The size of the ground state of a Navarro–Frenk–White halo, from energies alone

In the continuum in three dimensions, H = −½∇² + V(r) (ħ = 1, unit mass), with V(r) = −200 ln(1 + r)/r. Without its wavefunction, bound the ground state's kinetic energy ⟨T⟩, ⟨r²⟩, ⟨1/r⟩, the density at the origin, and the polarizability α, defined by the second-order shift −½αF² under a potential Fz. Each gap is relative to the middle of its interval.

Bounds are rounded outwards (lower ones down, upper ones up), and the least transition energy Δ is rounded down. Gaps and other percentages come from the printed numbers.

Validated node counts give −165.05549 < E < −165.05548 for the ground state, and put the lowest p level above −151.96138. So every dipole transition costs at least Δ = 13.0941. The Thomas–Reiche–Kuhn sum Σ(Eₙ − E)|⟨n|z|0⟩|² = 0.5 then gives ⟨r²⟩ ≤ 1.5/Δ ≤ 0.11456 and ⟨T⟩ ≥ 3Δ/4 ≥ 9.8205 (Bertlmann–Martin).

For any f, the ground-state energy E(δ) of H + δf is concave in δ, with slope ⟨f⟩ at 0. So ⟨f⟩ lies between (E(δ) − E)/δ and (E − E(−δ))/δ, which need only lower bounds on E(±δ) and the upper bound on E. A numerical wavefunction was used to choose the size of δ, but any δ gives valid bounds.

For f = T, which changes the mass:
δ | E(δ) above | lower | E(−δ) above | upper | gap
0.1 | −164.0757 | 9.79 | −166.1122 | 10.57 | 7.7%
0.02 | −164.85380 | 10.08 | −165.26025 | 10.24 | 1.6%
0.004 | −165.01491 | 10.142 | −165.09620 | 10.180 | 0.37%

For f = r², H − δf is unbounded below, which gives no upper bound:
δ | E(δ) above | lower
10 | −163.97114 | 0.1084
2 | −164.83143 | 0.1120
0.4 | −165.01036 | 0.11280

For f = 1/r:
δ | E(δ) above | lower | E(−δ) above | upper | gap
0.2 | −164.20294 | 4.262 | −165.92417 | 4.344 | 1.9%
0.04 | −164.88371 | 4.294 | −165.22792 | 4.311 | 0.40%
0.008 | −165.02108 | 4.3000 | −165.08993 | 4.3063 | 0.15%

For f = V′ = 200(ln(1 + r)/r − 1/(1 + r))/r:
δ | E(δ) above | lower | E(−δ) above | upper | gap
0.01 | −164.34581 | 70.967 | −165.76598 | 71.050 | 0.12%
0.002 | −164.91349 | 70.995 | −165.19753 | 71.025 | 0.042%
0.0004 | −165.02709 | 70.975 | −165.08390 | 71.050 | 0.11%

From ⟨T⟩ ≤ 10.18, Heisenberg's inequality gives ⟨r²⟩ ≥ 1.125/⟨T⟩ ≥ 0.11051, and its Coulomb version gives ⟨1/r⟩ ≤ √(⟨T⟩/0.5) ≤ 4.5123. The first is exact for a Gaussian and the second for an exponential. At the uncertified true values, ⟨T⟩ ≈ 10.160, ⟨r²⟩ ≈ 0.11303 and ⟨1/r⟩ ≈ 4.3027, these two inequalities miss by 2.0% and 4.8%, while the sum rule misses ⟨r²⟩ by 1.4% and ⟨T⟩ by 3.3%.

Altogether 0.1128 ≤ ⟨r²⟩ ≤ 0.11456. Since α = 2Σ|⟨n|z|0⟩|²/(Eₙ − E), Cauchy–Schwarz with the sum rule gives α ≥ ⟨r²⟩²/2.25 ≥ 0.00565 (Kirkwood), and replacing each denominator by Δ gives α ≤ 2⟨r²⟩/(3Δ) ≤ 0.00584. By Schwinger's identity, |ψ(0)|² = ⟨V′⟩/(2π) is between 11.2992 and 11.3040.

The same steps for other parameters, each with its own small δ:
- V = −0.5 ln(1 + r)/r has Δ = 0.055459 and 0.04159 ≤ ⟨T⟩ ≤ 0.04878, so 23.06 ≤ ⟨r²⟩ ≤ 27.05, which miss the uncertified 25.165 by 8.4% and 7.5%. Concavity gives ⟨r²⟩ ≥ 25.08, so 279 ≤ α ≤ 326.
- V = −2 ln(1 + r)/r has Δ = 0.24545 and 0.1840 ≤ ⟨T⟩ ≤ 0.2057, so 5.469 ≤ ⟨r²⟩ ≤ 6.112, which miss the uncertified 5.8239 by 6.1% and 4.9%. Concavity gives ⟨r²⟩ ≥ 5.803, so 14.9 ≤ α ≤ 16.7.
- V = −10 ln(1 + r)/r has Δ = 1.1302 and 0.8476 ≤ ⟨T⟩ ≤ 0.9104, so 1.235 ≤ ⟨r²⟩ ≤ 1.328, which miss the uncertified 1.2887 by 4.2% and 3.0%. Concavity gives ⟨r²⟩ ≥ 1.284, so 0.732 ≤ α ≤ 0.784.
- V = −50 ln(1 + r)/r has Δ = 4.4242 and 3.318 ≤ ⟨T⟩ ≤ 3.48, so 0.3232 ≤ ⟨r²⟩ ≤ 0.3391, which miss the uncertified 0.33278 by 2.9% and 1.9%. Concavity gives ⟨r²⟩ ≥ 0.3322, so 0.0490 ≤ α ≤ 0.0511.